The hyperfine ground state of a donor with 67 nuclei

A spin 1/2, S₁, has H = Σ A S₁·I (model values, MHz) with 1 × ⁷⁵As (I = 3/2, A = 60), 6 × ²⁹Si (I = 1/2, A = 50), 12 × ²⁹Si (I = 1/2, A = 30), 12 × ²⁹Si (I = 1/2, A = 15), 12 × ²⁹Si (I = 1/2, A = 6) and 24 × ²⁹Si (I = 1/2, A = 2). Bound the lowest energy E₀.

Bounds are rounded outwards (lower ones down, upper ones up), term by term in the sums for δ. Errors come from the printed bounds.

E₀ is at least the sum of the minima of H's parts, and for spins a ≤ b a dot product lies between −a(b+1) and ab. Nucleus by nucleus, E₀ ≥ −60×(1/2)×(3/2 + 1) − 6×50×(1/2)×(1/2 + 1) − 12×30×(1/2)×(1/2 + 1) − 12×15×(1/2)×(1/2 + 1) − 12×6×(1/2)×(1/2 + 1) − 24×2×(1/2)×(1/2 + 1) = −795.

Call the groups' total spins S₂ to S₇. A star of bonds has no sign problem, so by Perron–Frobenius the ground state has each at its largest size, K = 3/2 for S₂, 6×1/2 = 3 for S₃, 12×1/2 = 6 for S₄, 12×1/2 = 6 for S₅, 12×1/2 = 6 for S₆ and 24×1/2 = 12 for S₇. Lieb–Mattis gives its total spin, S = |3/2 + 3 + 6 + 6 + 6 + 12 − 1/2| = 34. The collinear state gives E₀ ≤ −(1/2)×(60×3/2 + 50×3 + 30×6 + 15×6 + 6×6 + 2×12) = −285, and group by group E₀ ≥ −60×(1/2)×(3/2 + 1) − 50×(1/2)×(3 + 1) − 30×(1/2)×(6 + 1) − 15×(1/2)×(6 + 1) − 6×(1/2)×(6 + 1) − 2×(1/2)×(12 + 1) = −366.5.

Slice the couplings into nested layers, each with one coupling to a sum of spins S(…):
  10 S₁·S₂ ≥ −10×(1/2)×(3/2 + 1) = −12.5
  20 S₁·S(2,3) ≥ −20×(1/2)×(9/2 + 1) = −55
  15 S₁·S(2,3,4) ≥ −15×(1/2)×(21/2 + 1) = −86.25
  9 S₁·S(2,3,4,5) ≥ −9×(1/2)×(33/2 + 1) = −78.75
  4 S₁·S(2…6) ≥ −4×(1/2)×(45/2 + 1) = −47
  2 S₁·S(2…7) ≥ −2×(1/2)×(69/2 + 1) = −35.5
So E₀ ≥ −315.

For spin 1/2 and A > 0 the ground state has every group up and the central spin down, mixed with single flip-flops. Its energy is −ΣAK/2 − δ, where the secular equation reads δ = Σ A²K/(2ΣAK + 2δ − A). Here 2ΣAK = 1140 and A²K = 60²×3/2 = 5400, 50²×3 = 7500, 30²×6 = 5400, 15²×6 = 1350, 6²×6 = 216, 2²×12 = 48. The right side falls with δ, so upper and lower bounds alternate, starting from half the largest A:
  δ ≤ 30 gives δ ≥ 5400/1140 + 7500/1150 + 5400/1170 + 1350/1185 + 216/1194 + 48/1198 ≥ 4.73 + 6.52 + 4.61 + 1.13 + 0.18 + 0.04 = 17.21
  δ ≥ 17.21 gives δ ≤ 5400/1114.42 + 7500/1124.42 + 5400/1144.42 + 1350/1159.42 + 216/1168.42 + 48/1172.42 ≤ 4.85 + 6.68 + 4.72 + 1.17 + 0.19 + 0.05 = 17.66
  δ ≤ 17.66 gives δ ≥ 5400/1115.32 + 7500/1125.32 + 5400/1145.32 + 1350/1160.32 + 216/1169.32 + 48/1173.32 ≥ 4.841 + 6.664 + 4.714 + 1.163 + 0.184 + 0.04 = 17.606
  δ ≥ 17.606 gives δ ≤ 5400/1115.212 + 7500/1125.212 + 5400/1145.212 + 1350/1160.212 + 216/1169.212 + 48/1173.212 ≤ 4.843 + 6.666 + 4.716 + 1.164 + 0.185 + 0.041 = 17.615
So E₀ ≥ −(1140/4 + 17.615) = −302.615, and E₀ ≤ −302.606.

From above, couple spins of sizes a and b to c (a ⊗ b → c), step by step. In a coupled state Sᵢ acts as gᵢS(X) (projection theorem), with g = 1 at first. Joining X to Y adds the energy G times the product S(X)·S(Y), where G = Σ A gᵢgⱼ over the bonds between them:
  Align S(2,3,4,5) to 33/2: g = 1/11 for spin 3/2, 2/11 for spin 3 and 4/11 for spin 6.
  Align S(6,7) to 18: g = 1/3 for spin 6 and 2/3 for spin 12.
  S₁ with S(2,3,4,5), 1/2 ⊗ 33/2 → 16: product (272 − 0.75 − 288.75)/2 = −8.75, G = 60×(1/11) + 50×(2/11) + 30×(4/11) + 15×(4/11) = 340/11, energy −2975/11; g scales by (0.75 − 8.75)/272 = −1/34 and 35/34.
  S(1…5) with S(6,7), 16 ⊗ 18 → 34: product (1190 − 272 − 342)/2 = 288, G = 6×(−1/34)×(1/3) + 2×(−1/34)×(2/3) = −5/51, energy −480/17.
So E₀ ≤ −2975/11 − 480/17 < −298.68, with S = 34.

Diagonalizing 7 states certifies −302.6119 ≤ E₀ ≤ −302.6118 MHz. Measured from the upper end, and relative to the 17.6118 that it gains below the collinear state, the errors are 2796% for nuclei, 363% for groups, 70% for layers, 0.018% for δ's lower bound on E₀ and 22% for the coupled state. At total Sᶻ = 34, ⟨Sᶻ⟩ ≈ −0.470 for S₁, 1.492 for S₂, 2.989 for S₃, 5.992 for S₄, 5.998 for S₅, 6.000 for S₆ and 12.000 for S₇, which add up to it apart from rounding.